Delsarte–Yudin bounds for 140 pure states on ℂP⁴ with the Riesz repulsion 1/r^(3/2)

N = 140 pure states of a system with 5 levels act as classical particles. Unit vectors x and y have the distance r = √(1 − |⟨x,y⟩|²). The energy E sums 1/r^(3/2) over all 9730 pairs, and E₀ is its minimum.

Bounds are rounded outwards (lower ones down, upper ones up). Gaps come from the printed bounds.

With t = |⟨x,y⟩|², a pair has f(t) = 1/(1 − t)^(3/4). The zonal polynomials of ℂP⁴ are P₁ = (5t − 1)/4, P₂ = (21t² − 12t + 1)/10, P₃ = (84t³ − 84t² + 21t − 1)/20, P₄ = (330t⁴ − 480t³ + 216t² − 32t + 1)/35, … By the addition theorem, each structure factor S_k = 1 + (1/70) Σ_pairs P_k(t) is a sum of squares. For h = Σ c_k P_k,
E = 9800 c₀ − 70 h(1) + Σ_pairs (f − h) + 70 Σ_(k≥1) c_k S_k,
so E₀ ≥ 9800 c₀ − 70 h(1) if h ≤ f and c₁, c₂, … ≥ 0.

Where should h touch f? The uniform moments are ⟨t^j⟩ = 1/5, 1/15, 1/35, 1/70, … If S₁ to S_m vanished, a particle's 139 partners would have Σ t^j = 140⟨t^j⟩ − 1 = 27, 25/3, 3, 1, … up to j = m. Rule m, the Gauss or Radau quadrature for these sums, puts w partners at each root t of a polynomial. As f's derivatives are nonnegative, its Hermite interpolant there is an h ≤ f. Each has c_k ≥ 0, and proves E₀ ≥ 70 Σ w f. The last column is the rule's own 1 + Σ w P_(m+1)(t), which no real configuration can make negative. All entries are calculated from the unrounded t and w.
m | polynomial | t (w) | f(t) | lower bound | S_(m+1)
1 | 139t − 27 | 0.194 (139) | 1.176 | 11440 | −6.5
2 | t(81t − 25) | 0 (51.52), 0.309 (87.48) | 1.000, 1.319 | 11683.0 | −1.8
3 | 483t² − 216t + 13 | 0.072 (82.93), 0.376 (56.07) | 1.057, 1.424 | 11725.33 | 1.1
At m = 4, the rule has a root outside (0, 1). Rule 3 has S₅ = 1.9, S₆ = 0.19, S₇ = 1.2, S₈ = 1.1, S₉ = 0.88, and nothing negative up to k = 16, so by duality those degrees add nothing.

For an explicit h of degree 3, round the nodes to 0.07, 0.07, 0.38, 0.38 (doubled where h is tangent). Calculated unrounded and shown to 6 decimals, f's divided differences are
order 0: 1.055936, 1.055936, 1.431219, 1.431219
order 1: 0.851562, 1.21059, 1.731314
order 2: 1.158157, 1.679753
order 3: 1.682569
h = 1.055936 + 0.851562(t − 0.07) + 1.158157(t − 0.07)² + 1.682569(t − 0.07)²(t − 0.38)
= 0.998869 + 0.787177t + 0.283221t² + 1.682569t³
= 1.223259 + 1.191875 P₁ + 0.936091 P₂ + 0.400612 P₃.
Here f − h = (t − 0.07)²(t − 0.38)² f⁽⁴⁾(ξ)/24 ≥ 0, h(1) = 3.75184 and E₀ ≥ 11725.3.

The best of 97 numerical descents has, numerically, 140 inequivalent sites, with t from 4×10⁻⁵ to 0.504. Its verified energy gives 11725.33 ≤ E₀ ≤ 11731.45. Random positions average 11975.4, so the correlation energy (the amount that the upper bound saves) is 244.0. Relative to the correlation energy, the gap is 119% at degree 1, 20% at 2 and 2.5% at 3.

Of the remaining gap of 6.12, Σ (f − h) supplies 92.0% (all shares are uncertified, and from unrounded values). Here the trial's pairs are assigned to the relaxed optimum's nearest shell in t:
r | partners, relaxed | partners, trial | share of gap
0.790 | 56.1 | 54.41 | 53.1%
0.963 | 82.9 | 84.59 | 38.9%
The S_k supply 8.0%. Forbidding P_k at degree 3 adds the last column to the relative gap. A 0 means zero within the solvers' tolerance.
k | c_k | relaxed S_k | trial S_k | share of gap | loss
1 | 1.19 | 0 | 6.0×10⁻⁶ | under 0.1% | 660%
2 | 0.931 | 0 | 0.00058 | 0.6% | 117%
3 | 0.397 | 0 | 0.016 | 7.4% | 17%

No slack term can exceed the gap, so a ground state has every r ≥ 0.22 (by interval bounds on the last f − h; the trial's least is 0.704) and S₁ ≤ 6.12/(70c₁) ≤ 0.074.